E⊗e Jahn–Teller model: lowest level of a sector

A doublet (σz = ±1, σ₊ = σ₋† = |↑⟩⟨↓|) couples to the two circular components a and b of an untruncated vibration. In units of a's quantum,
H = a†a + b†b + 0.2(aσ₊ + a†σ₋) + 0.2(b†σ₊ + bσ₋).
Enclose the lowest energy E among the states that H connects to |0,0,↓⟩ (no quanta in a, none in b).

Bounds are rounded outwards (lower ones down, upper ones up). Gaps, misses and percentage errors come from the printed numbers.

aσ₊ annihilates |0,0,↓⟩, and b†σ₊ and a†σ₋ alternately generate |0,0,↓⟩, |0,1,↑⟩, |1,1,↓⟩, |1,2,↑⟩, |2,2,↓⟩, …. In this chain d(n) = ⟨n|H|n⟩ and β(n) = ⟨n−1|H|n⟩², counting sites from 0.
|j,j,↓⟩: d(2j) = j + j = 2j, β(2j) = 0.04j.
|j,j+1,↑⟩: d(2j+1) = j + (j+1) = 2j + 1, β(2j+1) = 0.04(j+1).
Thus d = 0, 1, 2, 3, 4, 5, 6, 7, … and β = 0, 0.04, 0.04, 0.08, 0.08, 0.12, 0.12, 0.16, ….

For any weight q > 0, a link can lower the energy by at most qψ(n)² + (β/q)ψ(n−1)², by a completed square. So H ≥ diag R, with R(n) = d(n) − q(n) − β(n+1)/q(n+1) and q(0) = 0. The weights q(2j) = j and q(2j+1) = j+1 give
R(2j) = 2j − j − 0.04 = j − 0.04,
R(2j+1) = 2j + 1 − (j+1) − 0.04 = j − 0.04.
So R = −0.04, −0.04, 0.96, 0.96, 1.96, … and E ≥ R(0) = −0.04.

Now keep sites 0 to 3 exact. For the tail, q(2j) = 1.25j and q(2j+1) = 1.25(j+1) give
R(2j) = 2j − 1.25j − 0.032 = 0.75j − 0.032,
R(2j+1) = 2j + 1 − 1.25(j+1) − 0.032 = 0.75j − 0.282.
Beyond site 3, R(n) ≥ R(5) = 1.218 ≥ x = −0.0394, so there the pivots of H − x, eliminated inwards by p(n) = d(n) − x − β(n+1)/p(n+1), are at least q(n). From q(4) = 2.5, rounding down:
p(3): 3.0394 − 0.08/2.5 → 3.0074
p(2): 2.0394 − 0.08/3.0074 → 2.0127
p(1): 1.0394 − 0.04/2.0127 → 1.0195
p(0): 0.0394 − 0.04/1.0195 → 0.0001
All are positive, so E ≥ −0.0394. The state ψ = (50, −10, 1) has Σψ² = 2601 and Σdψ² = 100 + 2 = 102, and the links subtract 2(500√0.04 + 10√0.04) ≥ 204, so ⟨H⟩ ≤ (102 − 204)/2601 ≤ −0.0392.

The coupling lowers the level by S = d(0) − E ≈ 0.0392. Each row is a separate certificate, whose pivots keep more digits than the worked ones.
last site kept | lower (pivots) | upper (chain cut there) | gap/S | time
1 | −0.0397 | −0.0385 | 0.031 | 3 ms
2 | −0.039243 | −0.039230 | 3.3e-4 | 3 ms
3 | −0.03924009 | −0.03923998 | 2.8e-6 | 4 ms
4 | −0.0392400505 | −0.0392400499 | 1.5e-8 | 4 ms

The bound −0.04 misses by 1.9% of S, of which 49% is ⟨R⟩ − R(0) and 51% the dropped squares. Uncertified, ⟨a†a⟩ ≈ 3.69e-4, ⟨b†b⟩ ≈ 0.0374 and ⟨σz⟩ ≈ −0.926.

Second-order perturbation theory about site 0 gives 0 − 0.04/1 ≈ −0.04000, which is too low by 1.9% of S. Fourth order adds (0.04/1²)(0.04/1 − 0.04/2) ≈ 0.00080, and the sum, −0.03920, is too high by 0.10% of S.

With the couplings scaled by λ, new round weights, and the miss and S taken from each row's upper bound:
λ | bound from the least R | E | its miss/S
0.25 | −0.00250000 | [−0.00249689, −0.00249688] | 0.12%
0.5 | −0.0100000 | [−0.0099507, −0.0099506] | 0.50%
1.5 | −0.09000 | [−0.08638, −0.08637] | 4.2%
2 | −0.1600 | [−0.1494, −0.1493] | 7.2%
3 | −0.3600 | [−0.3151, −0.3150] | 14%